Four estimates tested against bounds for the quantum dimer model on a graph of twelve sites and 17 bonds

The bonds ⟨ij⟩ are 1–2, 1–3, 2–4, 2–5, 3–5, 3–6, 4–7, 5–7, 5–8, 6–8, 6–9, 7–10, 8–10, 8–11, 9–11, 10–12, 11–12. The states are the coverings of all sites by disjoint bonds. Each way of re-pairing two dimers has amplitude −t, and adds v to the energy of the covering that allows it. On which side of the lowest eigenvalue E₀ do the usual estimates from three moments of a state φ fall?
  (a) t = 1; v = 2; φ is built from a configuration of lowest energy
  (b) t = 1; v = 0; φ is spread over all configurations

Bounds are rounded outwards (lower ones down, upper ones up), while estimates and Ritz values are rounded to the nearest. Percentages come from the rounded numbers as printed.

(a) No off-diagonal element is positive, so by Perron–Frobenius some ground state is nonnegative and has every symmetry. Up to the site permutations (1 4)(3 7)(6 10)(9 12) and (1 12)(2 11)(3 10)(4 9)(5 8)(6 7), the amplitudes (with their weights) are ψ₁ on [1–2 3–5 4–7 6–8 9–11 10–12] (2), ψ₂ on [1–2 3–5 4–7 6–9 8–10 11–12] (2), ψ₃ on [1–2 3–5 4–7 6–9 8–11 10–12] (4), ψ₄ on [1–2 3–6 4–7 5–8 9–11 10–12] (2), ψ₅ on [1–3 2–5 4–7 6–9 8–11 10–12] (1). The weight w counts the configurations that share an amplitude. H is symmetric for the squared norm Σ wψ², and ⟨H⟩ = Σ wψ(Hψ)/Σ wψ². On the amplitudes, H acts as
  (Hψ)₁ = 6ψ₁ − 2ψ₃ − ψ₄
  (Hψ)₂ = 4ψ₂ − 2ψ₃
  (Hψ)₃ = −ψ₁ − ψ₂ + 6ψ₃ − ψ₅
  (Hψ)₄ = −ψ₁ + 2ψ₄
  (Hψ)₅ = −4ψ₃ + 8ψ₅

φ = (0, 0, 0, 1, 0) has Hφ = (−1, 0, 0, 2, 0) and H²φ = (−8, 0, 1, 5, 0). Its means of H, H² and H³ are 4/2, 10/2, 36/2, so its energy is η = 2, with variance σ² = 1 and third central moment κ = 4. In the span of φ and Hφ, the Ritz values are η + y ± √(y² + σ²) with y = κ/(2σ²), here 4 ± √(4 + 1) ≈ 1.764, 6.236, and φ's squared overlap with the lower state is p = [1 + y/√(y² + σ²)]/2 ≈ 0.947.

For any positive ψ, the lowest level is a weighted average of the entry-by-entry ratios Hψ/ψ, as the overlap of ψ with that nonnegative ground state shows. So the least ratio is a lower bound (Barta), while ⟨H⟩ is an upper bound. ψ = (15, 6, 6, 52, 4) gives Hψ = (26, 12, 11, 89, 8), with ratios of about 1.73, 2, 1.83, 1.71, 2. The least gives E₀ ≥ 89/52 ≥ 1.7115, and ⟨H⟩ = (780 + 144 + 264 + 9256 + 32)/(450 + 72 + 144 + 5408 + 16) = 1746/1015 ≤ 1.7202.

Hence 1.7115 ≤ E₀ ≤ 1.7202, a gap of 3.1% of the trial energy's depth below the best unsymmetrized configuration (at 2). Numerically (uncertified) E₀ ≈ 1.71897, so the lower bound has 86% of the slack.

Set against that enclosure, the estimates from φ (with the Ritz values and p unrounded) are
  Weinstein, η − σ: 1.000, below E₀
  Temple, η − σ²/(β − η) with the upper Ritz value for β: 1.764, above E₀
  Davidson, which multiplies the lower Ritz value's gain on η by 2 − p: 1.751, above E₀
  connected moments, η − σ⁴/κ: 1.750, above E₀
Temple's formula has returned the lower Ritz value, an upper bound: it needs a β that is at most the second level.

(b) Now
  (Hψ)₁ = −2ψ₃ − ψ₄
  (Hψ)₂ = −2ψ₃
  (Hψ)₃ = −ψ₁ − ψ₂ − ψ₅
  (Hψ)₄ = −ψ₁
  (Hψ)₅ = −4ψ₃

φ = (1, 1, 1, 1, 1) has Hφ = (−3, −2, −3, −1, −4) and H²φ = (7, 6, 9, 3, 12). Its means of H, H² and H³ are −28/11, 80/11, −228/11, so η = −28/11, with σ² = 96/121 and κ = 2428/1331. The Ritz values are −67/48 ± √(368449/278784 + 96/121) ≈ −2.850, 0.058, and p ≈ 0.895.

ψ = (34, 30, 43, 12, 60) gives Hψ = (−98, −86, −124, −34, −172), with ratios of about −2.88, −2.87, −2.88, −2.83, −2.87. The least gives E₀ ≥ −124/43 ≥ −2.8838, and ⟨H⟩ = (−6664 − 5160 − 21328 − 816 − 10320)/(2312 + 1800 + 7396 + 288 + 3600) ≤ −2.8765.

Hence −2.8838 ≤ E₀ ≤ −2.8765, a gap of 0.25% of the trial energy's depth below the best unsymmetrized configuration (at 0). Numerically E₀ ≈ −2.87662, so the lower bound has 98% of the slack.

Set against that enclosure, the estimates from φ (with the Ritz values and p unrounded) are
  Weinstein: −3.436, below E₀
  Temple: −2.850, above E₀
  Davidson: −2.882, undecided
  connected moments: −2.891, below E₀